Three bosons in a box with a barrier, in one dimension

Three bosons (ħ = m = 1) move in the continuum between hard walls at x = ±2, in the potential v(x) = 4χ[0.5, 1.5], where χ is 1 on its interval and 0 elsewhere. They have the Rydberg-dressed repulsion w(r) = 0.5/[1 + (r/2)⁶]. E is the lowest level, and E′ the second level.

Bounds, including those on w and one-particle levels, are rounded outwards (lower ones down, upper ones up). Tabulated gaps come from the printed numbers.

The lowest one-particle levels are:
orbital | free wavenumber | energy to first order in v | certified at least
1 | (1/4)π | 0.308 + 1.000 | 0.601
2 | (1/2)π | 1.234 + 1.637 | 2.338
3 | (3/4)π | 2.776 + 1.000 | 4.513
Dropping w gives E ≥ 3 × 0.601 = 1.803, and w ≥ w(4) ≥ 0.007 for each of three pairs raises that to 1.824.

A preliminary trial state gives E ≤ 3.28. Bazley's inequality w ≥ P[P(w + c)⁻¹P]⁻¹P − c holds for any projection P and shift c > 0. If P keeps the orbital products with energy under the cutoff 3.28 + 3c, all others stay at or above 3.28, and a finite matrix gives the bound. Projected singly, the pairs in the orbitals (1,1,1), even or odd under exchange, would trade means for harmonic means:
pair | number | ⟨w⟩ | 1/⟨1/(w + 0.05)⟩ − 0.05
(1,1) even | 3 | 0.489 | 0.484
First order is about 1.803 + 3 × 0.489 ≈ 3.270. The cutoff 3.43 keeps one state and gives 3.258. The best trial state's main configurations in the first eight orbitals have these uncertified weights.
orbitals | energy | in that matrix's lowest state | in the best trial state
(1,1,1) | 3 × 0.601 = 1.803 | 1.0000 | 0.9996
(1,1,3) | 2 × 0.601 + 4.513 = 5.715 | left out | 0.0002
all others | – | under 0.0005 | 0.0002

Rayleigh–Ritz gives upper bounds, and gaps are relative to w's effect, 1.47.
c | cutoff | states | lower | upper | gap | time
0.05 | 3.43 | 1 | 3.258 | 3.272 | 0.95% | 30 ms
1 | 6.28 | 4 | 3.2695 | 3.2706 | 0.075% | 30 ms
3 | 12.28 | 15 | 3.27022 | 3.27041 | 0.013% | 40 ms
7 | 24.28 | 54 | 3.270281 | 3.270371 | 0.0061% | 40 ms
15 | 48.28 | 164 | 3.270284 | 3.270369 | 0.0058% | 60 ms
30 | 93.28 | 458 | 3.270284 | 3.270369 | 0.0058% | 0.14 s
At the fixed cutoff 48.28, c = 0.75 gives 3.270282, c = 7.5 gives 3.270284, c = 15 gives 3.270284 and c = 16.5 gives only the omitted states' 48.28 − 3 × 16.5 = −1.22. Altogether 3.270284 ≤ E ≤ 3.270369. Even without w, the enclosures of the orbital energies would leave a gap of 8.1×10⁻⁵.

The same method encloses the other states.
state | bound without w | main orbitals and weight | lower | upper | minus E
second level | 3.540 | (1,1,2), over 99% | 5.01523 | 5.01540 | [1.744861, 1.745116]
third level | 5.277 | (1,2,2), 91% | 6.68042 | 6.68068 | [3.410051, 3.410396]

Other repulsions give:
w | E | E′ − E
0.05/[1 + (r/2)⁶] | [1.95176, 1.95185] | [1.73770, 1.73795]
0.125/[1 + (r/2)⁶] | [2.17167, 2.17176] | [1.73895, 1.73920]
0.25/[1 + (r/2)⁶] | [2.53805, 2.53814] | [1.74099, 1.74125]
0.75/[1 + (r/2)⁶] | [4.00173, 4.00183] | [1.74829, 1.74856]